Raising a lower bound with batches of operators: one N=O bond and one lone pair of the cation [NH3+]N=O with its N2–O bond stretched to 2.40 Å

The cation H₃N₂O⁺ (SMILES [NH3+]N=O, with its heavy atoms numbered from the left), with its N2–O bond stretched from 1.12 to 2.40 Å. Its heavy atoms lie in the xy plane. We keep 6 electrons in 5 localized RHF/6-31G* orbitals, and freeze the other 18. Filled in the mean field: 1 = σ(N2–O), 2 = p(O), 3 = πz(N2–O). Empty: 4 = πz*(N2–O), 5 = σ*(N2–O).

Let a_p and b_p remove an up and a down electron from orbital p, and E_pq = a_p†a_q + b_p†b_q. Then H = Σ h_pq E_pq + ½ Σ (pq|rs) (E_pq E_rs − δ_qr E_ps) is defined by these rounded integrals, with h_pq = h_qp and (pq|rs) = (qp|rs) = (rs|pq). Any others are set to zero. That can drop small repulsion integrals, apart from their mean field, which we add to h. With that and the rounding, this H is only a model of the active space. Energies are in millihartree.
h11 = −2884, h22 = −3407, h33 = −2775, h44 = −2862, h55 = −2914, h12 = −1, h15 = 484, h34 = 512
(11|11) = 483, (11|22) = 454, (11|33) = 429, (11|44) = 443, (11|55) = 497, (22|22) = 829, (22|33) = 447, (22|44) = 486, (22|55) = 503, (33|33) = 455, (33|44) = 474, (33|55) = 451, (44|44) = 498, (44|55) = 471, (55|55) = 530
(12|12) = 18, (13|13) = 19, (14|14) = 17, (15|15) = 242, (23|23) = 18, (24|24) = 21, (25|25) = 23, (34|34) = 260, (35|35) = 19, (45|45) = 21
(11|15) = −5, (11|34) = −8, (22|12) = 2, (22|15) = −243, (22|34) = −253, (33|15) = −7, (33|34) = −8, (44|15) = −24, (44|34) = −29, (55|15) = −29, (55|34) = −28
(12|25) = −20, (13|45) = 20, (14|35) = 18, (15|34) = 215, (23|24) = −20

E₀ is the lowest energy of this finite-basis H for 6 electrons with total spin 0. ⟨H⟩ is linear in the moments γ_pq = ⟨E_pq⟩ and Γ(pq|rs) = ⟨E_pq E_rs⟩ − δ_qr γ_ps, the spin-free one- and two-electron reduced density matrices (RDMs). As H is real, we can take the state to be real, with γ_pq = γ_qp and Γ(pq|rs) = Γ(rs|pq) = Γ(qp|sr). Minimizing ⟨H⟩ over all values of the moments that meet a chosen set of necessary conditions is a semidefinite program, and gives a lower bound (the variational 2-RDM method, or bootstrap).

Our operators are the excitations E_pq, the triplet excitations M_pq = √6 b_p†a_q, the singlet pairs S_pq = b_q a_p + b_p a_q, the triplet pairs T_pq = √6 a_q a_p, the hole pairs S† and T†, and c_p = √2 a_p and c†. The square roots only clear fractions. Averaging a state over all directions of its spin leaves γ and Γ unchanged, so we always do so, for trial states too. Then γ and Γ determine the averages of our operators' products.

The N-representability conditions that we impose are:
- Sum rules, two for the number of electrons and one for the total spin: Σ γ_pp = 6, Σ_r Γ(pq|rr) = 5γ_pq and Σ_r Γ(pr|rq) = −γ_pq.
- Box bounds: 0 ≤ γ_pp ≤ 2, 0 ≤ Γ(pp|qq) ≤ 4, and any other γ is within ±1 and Γ within ±2.
- ⟨A†A⟩ ≥ 0 for each single operator A above.
- The square O†O has ⟨O†O⟩ ≥ 0 for every real combination O of the operators in a chosen basis, so that their moment matrix ⟨A†B⟩ is positive semidefinite. It has a block for each type of operator, and the constant 1 counts as type E. Complete blocks give the P (S, T), Q (S†, T†) and G (E, M) conditions.

This H is small enough to diagonalize, so we do that first. To make a trial state, we take the main kets of the exact lowest state, and optimize and round their amplitudes. This trial state, which we don't normalize, gives an upper bound. In its kets, pq creates the singlet pair a_p†b_q† + a_q†b_p†, and pp creates a_p†b_p†.
ψ = 50|11 24 33⟩ + 47|11 23 44⟩ − 30|24 33 55⟩ − 29|23 44 55⟩ + 23|12 33 45⟩ + 22|12 35 44⟩ + 10|15 23 44⟩ + 10|15 24 33⟩
Its energy is U ≈ −11553.498. The orbitals hold 1.37, 1.00, 1.53, 1.47 and 0.63 electrons. By the gap we mean U minus the lower bound, and by a gain or loss a rise or fall of the lower bound. We also solve with complete blocks beforehand, and use that bound and E₀ to judge our progress and decide when to stop.

We start from the 41 operators that come nearest to annihilating ψ, and add 7 by a quick search that, after each solve, takes the candidate with the highest estimated gain per operator. That gives this basis:
Block E: E11, E15, E22, E25, E31, E33, E34, E35, E41, E43, E45, E51, E55
Block M: M11, M12, M25, M31, M32, M35, M41, M42, M45, M55
Block S: S15, S22, S25, S55
Block S†: all but S12†, S23†, S24†, S25† and S35†
Block T: T15, T25
Block T†: all but T12†, T25†, T35† and T45†
Block c: c5
Block c†: c3†, c4†
The bound is then −11925.

For a large molecule, one solve for each operator is too slow, so here we add batches of up to 6. A candidate is an operator or small group that would give its block a negative eigenvalue at the minimizer, and its square is that of the lowest eigenvector. In each round we shortlist up to 80 candidates, by cheap estimates that use ψ. Choices are made before rounding, and ties or very near ties are broken arbitrarily. Gains, losses and computed bounds follow from the rounded gaps, so a very small gain or loss shows as zero. Moments, matrix entries, weights and other diagnostics are each rounded from unrounded values, so they can disagree in the last digits, or show as zero when small. Numbers are computed in floating point unless they are called proved. Proved bounds are rounded outwards, and the windows between them come from the printed numbers. By the minimizer we mean the optimal moments, taken near their analytic centre if they aren't unique.

If a square averages to −v at the minimizer, forcing it up to zero should raise the bound by about kv²/2, where k is its stiffness. A new operator often gains more than that, since it allows other squares too. One extra solve gives the stiffness of every square: 1/k = gᵀ(∇²Φ)⁻¹g, where g is the gradient of that average with respect to the independent moments, and Φ = −μ Σ log det is the interior-point solver's barrier, summed over the blocks and scalar inequalities, at the central path's point with μ = gap/200.

Candidates can overlap, if they push the minimizer the same way. With C_ij = g_iᵀ(∇²Φ)⁻¹g_j, the overlap of two is C_ij/√(C_ii C_jj), and a batch's joint estimate is the maximum of w·v − wᵀCw/2 over weights w ≥ 0. We fill batches in several ways: by violation per operator, by estimate per operator, by whatever adds most to the joint estimate per operator, and by estimate within each of the two most promising blocks, if that gives a full batch that is new. To offset the factors √6, we divide the violations in blocks M, T and T† by 3 before comparing them. We then solve again for each batch and keep the best. The gains of single candidates and pairs are shown only for comparison, and the pairs are mostly those with the lowest and highest overlaps.

The dual solution is a certificate: it writes ⟨H⟩ as the bound plus nonnegative terms, such as weighted squares. A term's slack is its value in ψ, so the slacks add up to the gap and show where the bound, or ψ, falls short. In a tight certificate, an operator's square can therefore have a large weight only if the operator nearly annihilates ψ. A certificate's split into squares isn't unique, so squares that we quote in different places can come from different splits.

Round 1. The gap is 372.
The off-diagonal moments that lower the minimizer's energy most, relative to ψ, are Γ(15|22) = 0.62 (−0.01 in ψ; coefficient −486 in ⟨H⟩, counting every term with this moment), γ15 = −0.32 (−0.01 in ψ; coefficient 968 in ⟨H⟩), Γ(15|43) = −0.35 (0.01 in ψ; coefficient 430 in ⟨H⟩) and Γ(34|34) = −0.59 (0.00 in ψ; coefficient 260 in ⟨H⟩).
The candidates in any of the batches:
add | lowest eigenvector of the enlarged matrix | eigenvalue −v | eigenvector's square in ψ | k | kv²/2 | gain
1 | 0.4 E34 + 0.3 E15 + 0.3 E51 + 0.7 + … | −0.52 | 0.028 | 3300 | 446 | 342
E12 | 0.7 E12 + 0.5 E22 − 0.4 E33 − 0.2 E11 + … | −2.6 | 0.48 | 2.9 | 10 | 5
E13 | 0.6 E35 + 0.6 E13 + 0.5 E31 + 0.2 E41 + … | −0.33 | 0.19 | 140 | 8 | 9
E21 | 0.7 E21 − 0.5 E33 + 0.4 E22 − 0.2 E51 + … | −1.9 | 0.92 | 5.6 | 10 | 8
E44 | 0.7 E44 + 0.4 E51 + 0.4 E15 + 0.3 E43 + … | −3.2 | 0.61 | 50 | 256 | 342
E53 | 0.6 E53 + 0.6 E35 + 0.5 E31 + 0.2 E41 + … | −0.33 | 0.43 | 110 | 6 | 9
M52 | 0.5 M12 + 0.5 M52 + 0.4 M11 − 0.4 M25 + … | −0.48 | 0.70 | 6.1 | 1 | 0
S12 | 0.8 S12 + 0.6 S22 + 0.1 S55 + 0.09 S15 + … | −2.5 | 0.54 | 1.9 | 6 | 4
S23, S24 | 0.8 S24 − 0.6 S23 | −0.90 | 1.0 | 38 | 15 | 10
S12† | 0.7 S12† + 0.7 S22† + 0.1 S44† − 0.08 S34† + … | −5.1 | 0.28 | 1.1 | 14 | 7
S24† | 0.7 S24† − 0.7 S14† − 0.3 S45† − 0.05 S13† | −2.3 | 0.42 | 2.4 | 6 | 3
S35† | 0.7 S35† + 0.6 S14† − 0.2 S13† + 0.1 S45† | −0.50 | 0.11 | 56 | 7 | 9
T14, T45 | 0.7 T14 − 0.7 T45 | −2.3 | 2.5 | 37 | 98 | 57
T45† | 0.7 T14† − 0.6 T45† − 0.4 T13† + 0.1 T23† + … | −1.9 | 0.60 | 17 | 31 | 70
Some pairs of them:
one | other | overlap | gain from both
1 | E44 | 0.93 | 342
1 | S35† | −0.19 | 345
E12 | E21 | 0.91 | 15
S12† | S35† | 0.01 | 16
The batches:
filled by | candidates | sum of estimates | joint estimate | gain
most violated | S12†; E44; E12; S12; S24†; E21 | 302 | 265 | 353
highest estimates | 1; E44; T14, T45; T45†; S12† | 845 | 493 | 349
best joint estimate | 1; T45†; S35†; M52; S23, S24 | 500 | 599 | 346
block E only | 1; E44; E21; E12; E13; E53 | 736 | 447 | 352
We keep E12, E21, E44, S12, S12† and S24†. The sum E33 + E44 counts the electrons in πz(N2–O) and πz*(N2–O) together, and that number fluctuates much less than its parts: its variance is 0 in ψ, against 0.25 for E44 alone. The new certificate has E44 in the square of E34 + 0.92 E15 + 0.86 E43 + 0.41 E33 + 0.35 E44 + …, with weight 127.

Round 2. The gap is 19.46.
Terms with most slack, taking at most one from each block: the square of S55† + 0.79 S11† + 0.75 S44† + 0.7 S15† + … with weight 6.6 has 4.5; the square of E14 with weight 7.3 has 4.1; the square of E35 − 0.94 E31 − 0.7 E45 − 0.04 E41 with weight 2.1 has 1.2.
The candidates in any of the batches:
add | eigenvector | −v | in ψ | k | kv²/2 | gain
E13 | 0.7 E31 + 0.5 E45 + 0.5 E13 − 0.3 E35 + … | −0.17 | 0.23 | 33 | 0.48 | 0.77
E14 | 0.8 E14 − 0.4 E41 − 0.3 E35 − 0.3 E45 + … | −0.34 | 0.35 | 39 | 2.3 | 1.82
E32 | 0.6 E31 − 0.6 E32 + 0.5 E45 − 0.2 E35 + … | −0.60 | 0.32 | 1.1 | 0.20 | 0.28
E52 | 0.8 E25 + 0.3 E52 + 0.3 E22 − 0.2 E33 + … | −0.085 | 0.45 | 8.0 | 0.03 | 0.28
E53 | 0.8 E35 − 0.5 E53 − 0.2 E31 − 0.1 E45 + … | −0.36 | 0.45 | 6.1 | 0.40 | 0.64
E54 | 0.6 E45 + 0.5 E31 + 0.5 E35 + 0.4 E54 + … | −0.22 | 0.17 | 35 | 0.85 | 2.30
M21 | 0.7 M21 − 0.5 M11 + 0.4 M12 + 0.2 M25 + … | −0.71 | 1.0 | 1.2 | 0.30 | 0.31
M21, M22 | 0.6 M22 − 0.5 M21 − 0.4 M12 + 0.3 M11 + … | −1.7 | 1.5 | 0.83 | 1.2 | 0.87
M22 | 0.8 M22 − 0.5 M12 + 0.4 M11 − 0.2 M25 + … | −1.0 | 1.8 | 1.3 | 0.65 | 0.56
M33 | 0.7 M33 + 0.6 M12 − 0.2 M55 − 0.09 M25 + … | −1.2 | 1.1 | 0.52 | 0.37 | 0.62
M44 | 0.7 M44 + 0.6 M55 + 0.3 M25 − 0.3 M11 + … | −0.67 | 0.85 | 1.6 | 0.36 | 1.33
M53 | 0.7 M35 + 0.5 M53 − 0.5 M45 − 0.2 M41 + … | −1.0 | 0.74 | 0.86 | 0.43 | 0.96
M54 | 0.7 M54 − 0.7 M45 − 0.2 M35 − 0.1 M32 + … | −1.5 | 1.7 | 0.21 | 0.24 | 0.96
S44 | 0.7 S55 + 0.7 S44 − 0.2 S12 + 0.1 S15 + … | −0.61 | 1.3 | 1.9 | 0.35 | 0.56
S23† | 0.7 S23† − 0.6 S13† − 0.3 S24† − 0.1 S45† + … | −1.1 | 0.17 | 1.5 | 0.91 | 0.88
S25† | 0.8 S25† − 0.4 S12† − 0.3 S34† + 0.3 S11† + … | −0.42 | 0.15 | 0.10 | 0.01 | 1.00
S35† | 0.6 S35† − 0.6 S24† + 0.5 S14† + 0.1 S45† + … | −0.58 | 0.40 | 1.0 | 0.17 | 3.91
T45† | 0.9 T13† + 0.3 T24† − 0.2 T45† − 0.2 T14† + … | −0.082 | 0.34 | 9.4 | 0.03 | 0.08
Some pairs of them:
one | other | overlap | gain from both
E54 | S44 | 0.83 | 2.30
M33 | M54 | 0.02 | 1.34
M33 | S23† | 0.85 | 0.99
M54 | S25† | −0.67 | 2.18
The batches:
filled by | candidates | sum of estimates | joint estimate | gain
most violated | S23†; S44; E32; S35†; M54; S25† | 1.88 | 1.7 | 8.27
highest estimates | E14; S23†; E54; M22; E13; M53 | 5.62 | 3.4 | 6.09
best joint estimate | E14; S23†; M21, M22; S35†; T45† | 4.61 | 3.9 | 6.88
block E only | E14; E54; E13; E53; E32; E52 | 4.26 | 2.4 | 10.42
block M only | M22; M53; M33; M44; M21; M54 | 2.35 | 1.3 | 2.87
We keep E13, E14, E32, E52, E53 and E54.

Round 3. The gap is 9.04.
Slack in each block or other part of the certificate, leaving out any that rounds to zero: single operators 0.5, E 5.0, M 0.1, S† 2.0, T† 1.4.
Terms with most slack: the square of E14 + 0.92 E35 + 0.83 E13 + 0.77 E45 + … with weight 14 has 1.3; the square of T15† + 0.34 T34† with weight 3.3 has 1.3; the square of S22† − 0.75 S34† − 0.74 S15† + 0.54 S55† + … with weight 10 has 1.1.
The candidates in any of the batches:
add | eigenvector | −v | in ψ | k | kv²/2 | gain
E23 | 0.6 E35 − 0.5 E23 + 0.4 E45 + 0.3 E13 + … | −0.16 | 0.62 | 0.59 | 0.01 | 0.04
E24 | 0.6 E24 + 0.5 E13 − 0.3 E31 − 0.3 E45 + … | −0.17 | 0.58 | 0.081 | <0.01 | 0.00
E42 | 0.6 E14 − 0.4 E31 − 0.4 E42 + 0.3 E13 + … | −0.16 | 0.12 | 0.63 | 0.01 | 0.00
M14 | 0.9 M45 − 0.4 M35 − 0.2 M14 + 0.1 M41 + … | −0.022 | 0.19 | 7.4 | <0.01 | 0.02
M23 | 0.8 M23 + 0.4 M35 + 0.3 M32 + 0.2 M45 + … | −0.50 | 1.3 | 0.028 | <0.01 | 0.01
M23, M24 | 0.7 M23 + 0.5 M24 + 0.4 M35 + 0.2 M32 + … | −0.87 | 0.46 | 0.030 | 0.01 | 0.07
M33 | 0.7 M11 + 0.6 M33 − 0.4 M55 + 0.2 M12 + … | −0.15 | 0.73 | 3.3 | 0.04 | 0.08
M44 | 0.7 M55 + 0.7 M44 − 0.2 M11 + 0.2 M25 + … | −0.42 | 0.79 | 3.6 | 0.32 | 0.46
M54 | 0.8 M45 − 0.4 M35 + 0.4 M54 + 0.1 M31 + … | −0.14 | 0.54 | 0.60 | 0.01 | 0.06
S23† | 0.6 S23† − 0.6 S24† − 0.4 S13† + 0.4 S14† + … | −0.40 | 0.008 | 1.0 | 0.08 | 0.21
S25† | 0.7 S25† − 0.5 S33† − 0.4 S34† − 0.2 S12† + … | −0.59 | 0.25 | 0.030 | 0.01 | 0.16
S35† | 0.8 S14† + 0.6 S35† − 0.1 S13† + 0.1 S24† + … | −0.037 | 0.011 | 10 | 0.01 | 0.08
T25† | 0.7 T34† − 0.5 T25† + 0.5 T15† | −0.19 | 0.66 | 0.044 | <0.01 | 0.01
T35† | 0.7 T14† − 0.6 T23† + 0.4 T35† + 0.1 T24† + … | −0.10 | 0.14 | 1.0 | 0.01 | 0.00
Some pairs of them:
one | other | overlap | gain from both
E24 | S25† | 0.90 | 0.17
M23, M24 | S25† | 0.91 | 0.28
M54 | T25† | −0.80 | 0.08
S35† | T35† | 0.02 | 0.08
The batches:
filled by | candidates | sum of estimates | joint estimate | gain
most violated | S25†; S23†; M23; E24; E23; E42 | 0.11 | 0.09 | 0.56
highest estimates | M44; S23†; M33; E42; E23; S35† | 0.47 | 0.40 | 0.87
best joint estimate | M44; S23†; T35†; M23, M24; T25† | 0.42 | 0.42 | 0.59
block M only | M44; M33; M54; M23, M24; M14 | 0.38 | 0.33 | 0.78
We keep E23, E42, M33, M44, S23† and S35†.

Round 4. The gap is 8.17.
The candidates in any of the batches:
add | eigenvector | −v | in ψ | k | kv²/2 | gain
E24 | 0.7 E35 − 0.6 E24 − 0.3 E45 − 0.2 E31 + … | −0.40 | 0.50 | 0.21 | 0.02 | 0.01
M15 | 0.7 M55 + 0.5 M44 − 0.3 M11 − 0.2 M15 + … | −0.031 | 0.72 | 18 | 0.01 | 0.03
M21 | 0.7 M55 − 0.5 M11 + 0.4 M44 + 0.1 M21 + … | −0.012 | 0.69 | 18 | <0.01 | 0.01
M23 | 0.7 M45 + 0.7 M23 + 0.2 M32 − 0.1 M35 + … | −0.74 | 0.88 | 0.060 | 0.02 | 0.01
M24 | 0.7 M45 − 0.6 M24 − 0.4 M35 + 0.1 M42 + … | −1.0 | 0.69 | 0.048 | 0.02 | 0.02
M34 | 0.8 M55 + 0.5 M44 − 0.2 M34 − 0.2 M33 + … | −0.10 | 0.46 | 14 | 0.07 | 0.12
M54 | 0.7 M54 + 0.5 M32 + 0.4 M45 − 0.3 M42 + … | −0.39 | 1.3 | 0.057 | <0.01 | 0.04
S34 | 0.7 S25 − 0.7 S34 − 0.1 S55 − 0.1 S12 + … | −0.28 | 0.62 | 0.22 | 0.01 | 0.01
S44 | 0.8 S25 + 0.5 S44 − 0.2 S12 − 0.1 S55 + … | −0.38 | 0.68 | 0.17 | 0.01 | 0.01
S25† | 0.7 S25† − 0.5 S34† + 0.4 S44† − 0.3 S12† + … | −0.90 | 0.19 | 0.11 | 0.04 | 0.88
T12† | T15† + 0.3 T34† + 0.08 T12† | −0.0033 | 0.35 | 100 | <0.01 | 0.01
T35† | 0.6 T14† + 0.5 T24† − 0.5 T13† + 0.4 T35† + … | −0.10 | 0.14 | 4.7 | 0.02 | 0.03
Some pairs of them:
one | other | overlap | gain from both
M23 | S34 | 0.98 | 0.01
M24 | S25† | 0.99 | 0.89
M24 | T12† | −0.13 | 0.02
T12† | T35† | −0.17 | 0.04
The batches:
filled by | candidates | sum of estimates | joint estimate | gain
most violated | S25†; E24; S44; M24; S34; M23 | 0.12 | 0.04 | 0.89
highest estimates | M34; S25†; T35†; M24; E24; M23 | 0.19 | 0.12 | 1.15
best joint estimate | M34; S25†; T35†; T12†; M24; E24 | 0.17 | 0.12 | 1.13
block M only | M34; M24; M23; M15; M54; M21 | 0.12 | 0.09 | 0.24
We keep E24, M23, M24, M34, S25† and T35†.

With 24 operators added, the bound is −11560.52 and the gap is 7.02. We stop here, because little is left to gain in this way.

Gains from completing one block: E → 0.00; M → 0.61; S → 0.10; T → 0.00; T† → 0.00.
Completing every block, which gives all of P, Q and G, would leave a gap of 6.38. Adding the T1 and T2 conditions as well, ⟨O†O + OO†⟩ ≥ 0 for every cubic O, would leave 0.649.

Call an orbital full if it holds over 1.5 electrons in ψ, empty if under 0.5, and otherwise half-full. This is what the bound loses when a whole class of operators is taken out of the basis, leaving aside the constant and any linear operators:
block | takes electrons from | puts them into | operators | loss
E | half-full | half-full | 16 | 2297
E | full | half-full | 4 | 462
E | half-full | full | 4 | 446
E | full | full | 1 | 231.2
M | half-full | half-full | 9 | 1.08
M | full | half-full | 1 | 0.02
M | half-full | full | 4 | 0.25
M | full | full | 1 | 0.58
S | half-full, half-full | – | 5 | 0.00
S† | – | half-full, half-full | 10 | 67.2
S† | – | full, half-full | 4 | 28.8
S† | – | full, full | 1 | 23.3
T | half-full, half-full | – | 2 | 0.00
T† | – | full, half-full | 4 | 0.09
T† | – | half-full, half-full | 3 | 0.09

The sum-of-squares certificate for the conditions that we chose, rounded to rational numbers and verified in exact arithmetic, proves E₀ ≥ −11560.52. These are some of its main squares:
weight | operator | slack
152 | E15 + 0.88 E34 + 0.79 E43 + 0.63 E51 + … | 0.6
18 | S11† + 0.68 S55† + 0.28 S22† + 0.25 S33† + … | 0.2
11 | E34 + 0.72 E43 + 0.7 E44 + 0.7 E33 + … | 0.2
11 | S12† − 0.71 S25† + 0.06 S22† + … | 0.1
9.4 | E45 + 0.87 E35 + 0.83 E31 + 0.45 E14 + … | 0.5
7.2 | E14 + 0.87 E13 + 0.72 E54 + 0.43 E53 + … | 0.6
To see why E15 and E51 go together, note that E15|24 33 55⟩ = E51|11 24 33⟩. These kets have amplitudes −30 and 50 in ψ, so they cancel in E15 + 0.6 E51. Its square averages to 0.0024 in ψ, against 0.44 for E15 alone.
Note that S11†|24 33 55⟩ = S55†|11 24 33⟩. These kets have amplitudes −30 and 50 in ψ, so they cancel in S11† + 0.6 S55†. Its square averages to 0.0003 in ψ, against 0.87 for S11† alone.
Note that E34|11 23 44⟩ = −0.5 E33|11 24 33⟩. These kets have amplitudes 47 and 50 in ψ, so they cancel in E34 + 0.47 E33. Its square averages to 0.10 in ψ, against 0.47 for E34 alone.

With the trial state, we have proved −11560.52 ≤ E₀ ≤ −11553.49, a window of 7.03. Our earlier diagonalization gave E₀ ≈ −11553.66, so the lower bound is off by 6.86 and the upper by 0.17.